Ising model on the breathing pyrochlore lattice, with J₁, J₂ and J₄

The infinite breathing pyrochlore lattice has sites (0,0,0), (2,2,0), (2,0,2), (0,2,2), repeated with periods (5,5,0), (5,0,5) and (0,5,5), with metric R² = x² + y² + z². Each site has a spin σ = ±1, and H = Σ J σᵢσⱼ, counting each pair once, with couplings labelled by symmetry class.

class | R² | example | pairs per site
1 | 8 | (0,0,0) to (2,2,0) | 3/2
2 | 18 | (−3,−3,0) to (0,0,0) | 3/2
4 | 50 | (0,0,0) to (−5,5,0) | 3

Bound the ground-state energy per site, E₀, for (J₁, J₂, J₄) = (5, 1, 1), (4, −2, −1), (−5, −5, 3), (−8, 9, −3) and (2, −1, 1).

With spatial averages C = ⟨σᵢσⱼ⟩, the energy per site is E = (3/2)J₁C₁ + (3/2)J₂C₂ + 3J₄C₄. An inequality that holds in every state of a small cluster can be averaged over all the cluster's symmetry images. That makes it a linear constraint on these moments in any configuration, periodic or not. Below, a, b, c, … are the values on a cluster's sites, in order, and brackets give the classes of their pairs. Each step adds a constraint that the last optimum violates, and minimizes E again. The steps were picked from a wider search, with the final certificate known.

For (5, 1, 1), E = (15/2)C₁ + (3/2)C₂ + 3C₄. Term by term, E ≥ −12 at the moments (C₁, C₂, C₄) = (−1, −1, −1).
On the equilateral triangle a (0,0,0), b (2,2,0), c (2,0,2) [all pairs in class 1], ⟨(a+b+c)²⟩ = 3 + 6C₁ ≥ 1, as the sum is odd, so L₁ = 1 + 3C₁ ≥ 0. It was −2 at the last optimum; now linear programming gives E ≥ −7 at (−1/3, −1, −1).
On the equilateral triangle a (0,0,0), b (−5,5,0), c (−5,0,5) [all pairs in class 4], (a+b+c)² ≥ 1 gives L₂ = 1 + 3C₄ ≥ 0. It was −2; now E ≥ −5 at (−1/3, −1, −1/3).
On (−3,0,−3), (−3,−3,0), (0,0,0) [all pairs in class 2], (a+b+c)² ≥ 1 gives L₃ = 1 + 3C₂ ≥ 0. It was −2; now E ≥ −4 at (−1/3, −1/3, −1/3).
The certificate is E + 4 = (5/2)L₁ + L₂ + (1/2)L₃, in which no term is negative. From above, a search of periodic cells suggests σ = −1 only where 2x + y ≡ 0, 6, 7, 9 mod 10 (8-site cell). Per cell 8 of 12, 8 of 12 and 16 of 24 pairs are antiparallel, which matches the optimum, so E₀ = −4.
Relative to the ordering energy (a uniformly random configuration’s energy minus this one’s), 4, the gap went 200%, 75%, 25%, 0, and dropping one constraint reopens it to 125% (L₁), 50% (L₂) or 25% (L₃). For general couplings the multipliers are J₁/2 on L₁, J₄ on L₂ and J₂/2 on L₃. Varying J₂ alone, the proof holds for J₂ ≥ 0. Below 0 the structure is beaten by σ = −1 only where y ≡ 0, 7 mod 10 (8-site cell), with moments (−1/3, 1, −1/3).

For (4, −2, −1), E = 6C₁ − 3C₂ − 3C₄. With L₁ to L₃, E ≥ −8 at (−1/3, 1, 1).
On a (2,2,0), b (2,5,−3), c (−3,0,−3), d (0,0,0) [da in class 1; ab, cd in 2; bc in 4], one of a = b, b = c, c = d, d ≠ a must fail. Their failure rates obey 2(1 − C₂)/2 + (1 − C₄)/2 + (1 + C₁)/2 ≥ 1, or L₄ = 2 + C₁ − 2C₂ − C₄ ≥ 0. It was −4/3; now E ≥ −6 at (−1/3, 1/3, 1).
On a (−5,2,−3), b (−5,5,0), c (0,0,0), d (0,2,2) [cd in 1; ab in 2; bc, da in 4], one of a = b, b = c, c ≠ d, d = a must fail. Their failure rates obey (1 − C₂)/2 + 2(1 − C₄)/2 + (1 + C₁)/2 ≥ 1, or L₅ = 2 + C₁ − C₂ − 2C₄ ≥ 0. It was −2/3; now E ≥ −16/3 at (−1/3, 5/9, 5/9).
On (−3,0,−3), (0,0,0), (−5,5,0) [ab in 2; ac in a further class 3, with R² = 38; bc in 4], (a−b+c)² ≥ 1 gives 1 − C₂ − C₄ + C₃ ≥ 0. On a (0,−3,−3), b (7,−3,0), c (0,0,0), d (2,2,0), e (2,0,2) [cd, ce, de in 1; ac in 2; ad, ae, be in 3; bd in 4; ab, bc in a further class 5, with R² = 58], ⟨(c+d+e−a−b)²⟩ = 5 + 6C₁ − 2C₂ − 2C₄ − 6C₃ ≥ 1, so 2 + 3C₁ − C₂ − C₄ − 3C₃ ≥ 0. Adding these two with weights 3 and 1 cancels C₃ and leaves L₆ = 5 + 3C₁ − 4C₂ − 4C₄ ≥ 0. It was −4/9; now E ≥ −5 at (−1/3, 2/3, 1/3).
The certificate is E + 5 = (5/4)L₁ + (3/4)L₆. Take σ = −1 only at (0,−3,−3), (−3,0,−3), (2,5,−3), (−3,−3,0), (0,0,0), (−8,2,0), (−5,5,0), (−8,0,2), (0,2,2), (−3,5,2), (5,7,2), (0,−5,5), (−5,0,5), (−3,2,5), (0,5,5), (5,2,7), with periods (10,10,0), (10,0,10), (0,10,10) (32-site cell). Per cell 32 of 48, 12 of 48 and 24 of 96 pairs are antiparallel, and the moments are (−1/3, 1/2, 1/2), so E₀ = −5.
Relative to the ordering energy, 5, the gap went 60%, 20%, 6.7%, 0, and dropping one constraint reopens it to 50% (L₁) or 6.7% (L₆). The simpler choice of σ = −1 only at (0,7,−3), (−3,−3,0), (0,0,0), (−8,2,0), (0,10,0), (0,2,2), (−3,5,2), (0,5,5), with periods (5,0,5), (5,10,−5), (−5,10,5) (16-site cell) has moments (−1/3, 1/3, 1/2), so the certificate's nonzero term is L₆ = 2/3, and it lies (3/4)·(2/3) = 1/2 above the lower bound.

For (−5, −5, 3), E = −(15/2)C₁ − (15/2)C₂ + 9C₄. With L₁ to L₆, E ≥ −18 at (1, 1, −1/3).
On a (−5,−3,2), b (−3,−3,0), c (0,0,0), d (0,2,2) [ab, cd in 1; bc in 2; da in 4], one of a = b, b = c, c = d, d ≠ a must fail. Their failure rates obey 2(1 − C₁)/2 + (1 − C₂)/2 + (1 + C₄)/2 ≥ 1, or L₇ = 2 − 2C₁ − C₂ + C₄ ≥ 0. It was −4/3; now E ≥ −13 at (1/3, 1, −1/3).
On a (2,2,0), b (0,0,0), c (−3,0,−3), d (2,5,−3) [ab in 1; bc, da in 2; cd in 4], one of a = b, b = c, c ≠ d, d = a must fail. Their failure rates obey (1 − C₁)/2 + 2(1 − C₂)/2 + (1 + C₄)/2 ≥ 1, or L₈ = 2 − C₁ − 2C₂ + C₄ ≥ 0. It was −2/3; now E ≥ −34/3 at (5/9, 5/9, −1/3).
On (−3,−3,0), (0,0,0), (2,0,2) [bc in 1; ab in 2; ac in 3], (a−b+c)² ≥ 1 gives 1 − C₁ − C₂ + C₃ ≥ 0. On a (2,−5,−3), b (7,0,−3), c (7,−3,0), d (0,0,0), e (2,0,2) [de in 1; bc in 2; ac, ad, ce in 3; ab, ae, be in 4; bd, cd in 5], ⟨(a+b−c−d+e)²⟩ = 5 − 2C₁ − 2C₂ + 6C₄ − 6C₃ ≥ 1, so 2 − C₁ − C₂ + 3C₄ − 3C₃ ≥ 0. Adding these two with weights 3 and 1 cancels C₃ and leaves L₉ = 5 − 4C₁ − 4C₂ + 3C₄ ≥ 0. It was −4/9; now E ≥ −21/2 at (2/3, 1/3, −1/3).
The certificate is E + 21/2 = (9/8)L₂ + (15/8)L₉. Take σ = −1 only at (0,2,−8), (2,5,−3), (−3,−3,0), (0,0,0), (2,2,0), (5,5,0), (2,0,2), (0,2,2), with periods (5,0,5), (5,10,−5), (−5,10,5) (16-site cell). Per cell 6 of 24, 6 of 24 and 32 of 48 pairs are antiparallel, and the moments are (1/2, 1/2, −1/3), so E₀ = −21/2.
Relative to the ordering energy, 21/2, the gap went 71%, 24%, 7.9%, 0, and dropping one constraint reopens it to 21% (L₂) or 7.9% (L₉). The simpler choice of σ = −1 only where y ≡ 0 mod 2 (8-site cell) has moments (1, −1/3, −1/3), so the certificate's nonzero term is L₉ = 4/3, and it lies (15/8)·(4/3) = 5/2 above the lower bound.

For (−8, 9, −3), E = −12C₁ + (27/2)C₂ − 9C₄. With L₁ to L₉, E ≥ −51/2 at (1, −1/3, 1).
On a (−3,−3,0), b (−5,−3,2), c (0,2,2), d (0,0,0) [ab, cd in 1; da in 2; bc in 4], one of a = b, b = c, c = d, d ≠ a must fail. Their failure rates obey 2(1 − C₁)/2 + (1 − C₄)/2 + (1 + C₂)/2 ≥ 1, or L₁₀ = 2 − 2C₁ + C₂ − C₄ ≥ 0. It was −4/3; now E ≥ −35/2 at (1/3, −1/3, 1).
On a (0,0,0), b (0,2,2), c (−5,2,−3), d (−5,5,0) [ab in 1; cd in 2; bc, da in 4], one of a = b, b = c, c ≠ d, d = a must fail. Their failure rates obey (1 − C₁)/2 + 2(1 − C₄)/2 + (1 + C₂)/2 ≥ 1, or L₁₁ = 2 − C₁ + C₂ − 2C₄ ≥ 0. It was −2/3; now E ≥ −97/6 at (5/9, −1/3, 5/9).
On (5,−5,0), (0,0,0), (2,0,2) [bc in 1; ac in 3; ab in 4], (a−b+c)² ≥ 1 gives 1 − C₁ − C₄ + C₃ ≥ 0. On a (−3,0,−3), b (−3,−3,0), c (0,0,0), d (−8,2,0), e (0,2,2) [ce in 1; ab, ac, bc in 2; ad, ae, be in 3; bd in 4; cd, de in a further class 6, with R² = 68], ⟨(a+b+c−d−e)²⟩ = 5 − 2C₁ + 6C₂ − 2C₄ − 6C₃ ≥ 1, so 2 − C₁ + 3C₂ − C₄ − 3C₃ ≥ 0. Adding these two with weights 3 and 1 cancels C₃ and leaves L₁₂ = 5 − 4C₁ + 3C₂ − 4C₄ ≥ 0. It was −4/9; now E ≥ −31/2 at (2/3, −1/3, 1/3).
On a (0,−3,−3), b (−3,0,−3), c (−5,2,−3), d (−3,−3,0), e (0,0,0), f (2,2,0), g (0,2,2), add these lines, whose means follow the arrows:
  −(bc + fg) − 3eg → −5C₁
  ab + ad + ae + bd + be + de → 6C₂
  −3cg → −3C₄
  2ce − (af + dg) → 0, in class 3
Over 2⁷ states the least sum is −6, so L₁₃ = 6 − 5C₁ + 6C₂ − 3C₄ ≥ 0. It was −1/3; now E ≥ −15 at (1/2, −1/3, 1/2).
The certificate is E + 15 = (3/8)L₃ + (9/8)L₁₂ + (3/2)L₁₃. Take σ = −1 only at (−3,0,−3), (2,5,−3), (0,0,0), (2,2,0), (−5,5,0), (−3,7,0), (5,−3,2), (−8,0,2), (2,0,2), (0,2,2), (−3,5,2), (0,−5,5), (7,2,5), (2,7,5), (0,−3,7), (5,2,7), with periods (10,10,0), (10,0,10), (0,10,10) (32-site cell). Per cell 12 of 48, 32 of 48 and 24 of 96 pairs are antiparallel, which matches the optimum, so E₀ = −15.
Relative to the ordering energy, 15, the gap went 70%, 17%, 7.8%, 3.3%, 0, and dropping one constraint reopens it to 0.91% (L₃), 2.0% (L₁₂) or 3.3% (L₁₃). For general couplings the multipliers are (15J₁ + 8J₂ − 18J₄)/16 on L₃, (9J₁ − 30J₄)/16 on L₁₂ and (6J₄ − 3J₁)/4 on L₁₃. Varying J₂ alone, the proof holds for J₂ ≥ 33/4.

For (2, −1, 1), E = 3C₁ − (3/2)C₂ + 3C₄. With L₁ to L₁₃, E ≥ −7/2 at (−1/3, 1, −1/3).
The certificate is E + 7/2 = L₁ + L₂ + (3/2)(1 − C₂). Take σ = −1 only where y ≡ 0, 7 mod 10 (8-site cell). Per cell 8 of 12, 0 of 12 and 16 of 24 pairs are antiparallel, which matches the optimum, so E₀ = −7/2.
Relative to the ordering energy, 7/2, dropping one constraint reopens the gap to 43% (L₁) or 43% (L₂). For general couplings the multipliers are J₁/2 on L₁, J₄ on L₂ and −3J₂/2 on (1 − C₂). Varying J₄ alone, the proof holds for J₄ ≥ 0.

The searches whose results were kept took 0.7 s.